Testing the largest local energy for a well between two plateaus

(a) A particle on the line has H = −d²/dx² + V with V = (1/4) tanh⁴x + 12 tanh²x − 4 tanh x (ħ²/2m = 1). E₀ is its lowest energy. Put t = tanh x ∈ (−1, 1), so that t′ = 1 − t² and V = t⁴/4 + 12t² − 4t, which tends to 65/4 on the left and 33/4 on the right. Let φ > 0 have −φ′/φ = W, where W = 1 − 4t. Prove or refute the claim E₀ ≤ sup Hφ/φ.
(b) A particle on the line has H = −d²/dx² + V with V = 2 tanh⁴x + 12 tanh²x − 4 tanh x (ħ²/2m = 1). Put t = tanh x ∈ (−1, 1), so that t′ = 1 − t² and V = 2t⁴ + 12t² − 4t, which tends to 18 on the left and 10 on the right. Let φ > 0 have −φ′/φ = W, where W = −4t. The rest is as in (a).
(c) A particle on the line has H = −d²/dx² + V with V = 9 tanh⁴x + 12 tanh²x − 4 tanh x (ħ²/2m = 1). Put t = tanh x ∈ (−1, 1), so that t′ = 1 − t² and V = 9t⁴ + 12t² − 4t, which tends to 25 on the left and 17 on the right. Let φ > 0 have −φ′/φ = W, where W = 4t − 1/2. The rest is as in (a).

Bounds are rounded outwards (lower ones down, upper ones up). Gaps and percentages come from the rounded numbers as printed.

(a) The local energy is U = Hφ/φ = V + W′ − W². Here
  W′ = 4t² − 4 and W² = 16t² − 8t + 1
  U = t⁴/4 + 4t − 5
  −3/4 − U = −t⁴/4 − 4t + 17/4 = (1 − t)[(t + 1)(t²/4 + 1/4) + 4] ≥ 0
so sup U ≤ −3/4 = −0.75. That would bound E₀ if φ were a trial state, but it is not normalizable.

The other half of Barta's inequality, E₀ ≥ inf U, holds for any other W too, and needs no decay. With W = at, U = t⁴/4 + (−a² − a + 12)t² − 4t + a, and inf U is largest near a = 2.26. For W = 2t,
  W′ = 2 − 2t² and W² = 4t²
  U = t⁴/4 + 6t² − 4t + 2
  U − 4/3 = t⁴/4 + 6t² − 4t + 2/3 = 6(t − 1/3)² + t⁴/4 ≥ 0
so E₀ ≥ 4/3 > 1.33. That exceeds −3/4, so the claim is false.

Upper bound. Take ψ = χ = e^(x/2) sech³x, so that ψ′/χ = 1/2 − 3t. Averaging over the normalized χ², (n + 6)⟨tⁿ⁺¹⟩ = n⟨tⁿ⁻¹⟩ + ⟨tⁿ⟩, so ⟨t⟩ = 1/6, ⟨t²⟩ = 1/6 and ⟨t⁴⟩ = 1/16. Then
  kinetic = ⟨9t² − 3t + 1/4⟩ = 3/2 − 1/2 + 1/4 = 5/4
  potential = ⟨t⁴/4 + 12t² − 4t⟩ = 1/64 + 2 − 2/3 = 259/192
and E₀ ≤ 5/4 + 259/192 = 499/192 < 2.60.

So 1.33 ≤ E₀ ≤ 2.60, a gap of 44% of the zero-point energy (2.91). Numerically (uncertified) E₀ ≈ 2.574. On the same scale the lower bound misses it by 43%, and the upper by 0.89%.

(b) Here
  W′ = 4t² − 4 and W² = 16t²
  U = 2t⁴ − 4t − 4
  2 − U = −2t⁴ + 4t + 6 = (t + 1)[(1 − t)(2t² + 2) + 4] ≥ 0
so sup U ≤ 2. That would bound E₀ if φ were a trial state, but it is not normalizable.

With W = bt + a, U = 2t⁴ + (−b² − b + 12)t² − (2ab + 4)t + b − a², and inf U is largest near a = −0.645 and b = 3.10. For W = 25t/8 − 5/8,
  W′ = 25/8 − 25t²/8 and W² = 625t²/64 − 125t/32 + 25/64
  U = 2t⁴ − 57t²/64 − 3t/32 + 175/64
  U − 31/12 = 2t⁴ − 57t²/64 − 3t/32 + 29/192 = 2(t² − 1/4)² + (7/64)(t − 3/7)² + 1/168 ≥ 0
so E₀ ≥ 31/12 > 2.583. That exceeds 2, so the claim is false.

Upper bound. Take ψ = χ = e^(x/2) sech³x, so that ψ′/χ = 1/2 − 3t. Averaging over the normalized χ², (n + 6)⟨tⁿ⁺¹⟩ = n⟨tⁿ⁻¹⟩ + ⟨tⁿ⟩, so ⟨t⟩ = 1/6, ⟨t²⟩ = 1/6 and ⟨t⁴⟩ = 1/16. Then
  kinetic = ⟨9t² − 3t + 1/4⟩ = 3/2 − 1/2 + 1/4 = 5/4
  potential = ⟨2t⁴ + 12t² − 4t⟩ = 1/8 + 2 − 2/3 = 35/24
and E₀ ≤ 5/4 + 35/24 = 65/24 < 2.709.

So 2.583 ≤ E₀ ≤ 2.709, a gap of 4.2% of the zero-point energy (3.02). Numerically (uncertified) E₀ ≈ 2.6930. On the same scale the lower bound misses it by 3.6%, and the upper by 0.53%.

(c) Here
  W′ = 4 − 4t² and W² = 16t² − 4t + 1/4
  U = 9t⁴ − 8t² + 15/4
  19/4 − U = −9t⁴ + 8t² + 1 = (1 − t²)(9t² + 1) ≥ 0
so sup U ≤ 19/4 = 4.75. As W runs from −9/2 to 7/2, φ decays and its energy is an average of U, and the claim is true.

With W = kt³ + bt + a, U = −k²t⁶ + (−2bk − 3k + 9)t⁴ − 2akt³ + (−b² − b + 3k + 12)t² − (2ab + 4)t + b − a², and inf U is largest near a = −0.569, b = 3.36 and k = 0.757. For W = 3t³/4 + 67t/20 − 23/40,
  W′ = −9t⁴/4 − 11t²/10 + 67/20 and W² = 9t⁶/16 + 201t⁴/40 − 69t³/80 + 4489t²/400 − 1541t/400 + 529/1600
  U = −9t⁶/16 + 69t⁴/40 + 69t³/80 − 129t²/400 − 59t/400 + 4831/1600
  U − 119/40 = (t + 3/5)²[(t − 3/10)²[(t + 1)(9/10 − 9t/16) + 23631/77248] + (19881/120700)(t − 97/1128)²] + (973/50000)(t − 1/2)² + 1179t²/100000 ≥ 0
so E₀ ≥ 119/40 = 2.975.

Upper bound. Take ψ = χ = e^(x/2) (sech x)^(7/2), so that ψ′/χ = 1/2 − 7t/2. Averaging over the normalized χ², (n + 7)⟨tⁿ⁺¹⟩ = n⟨tⁿ⁻¹⟩ + ⟨tⁿ⟩, so ⟨t⟩ = 1/7, ⟨t²⟩ = 1/7 and ⟨t⁴⟩ = 1/21. Then
  kinetic = ⟨49t²/4 − 7t/2 + 1/4⟩ = 7/4 − 1/2 + 1/4 = 3/2
  potential = ⟨9t⁴ + 12t² − 4t⟩ = 3/7 + 12/7 − 4/7 = 11/7
and E₀ ≤ 3/2 + 11/7 = 43/14 < 3.072.

So 2.975 ≤ E₀ ≤ 3.072, a gap of 2.9% of the zero-point energy (3.39). Numerically (uncertified) E₀ ≈ 3.0615. On the same scale the lower bound misses it by 2.6%, and the upper bounds 4.750 and 3.072 by 50% and 0.31%.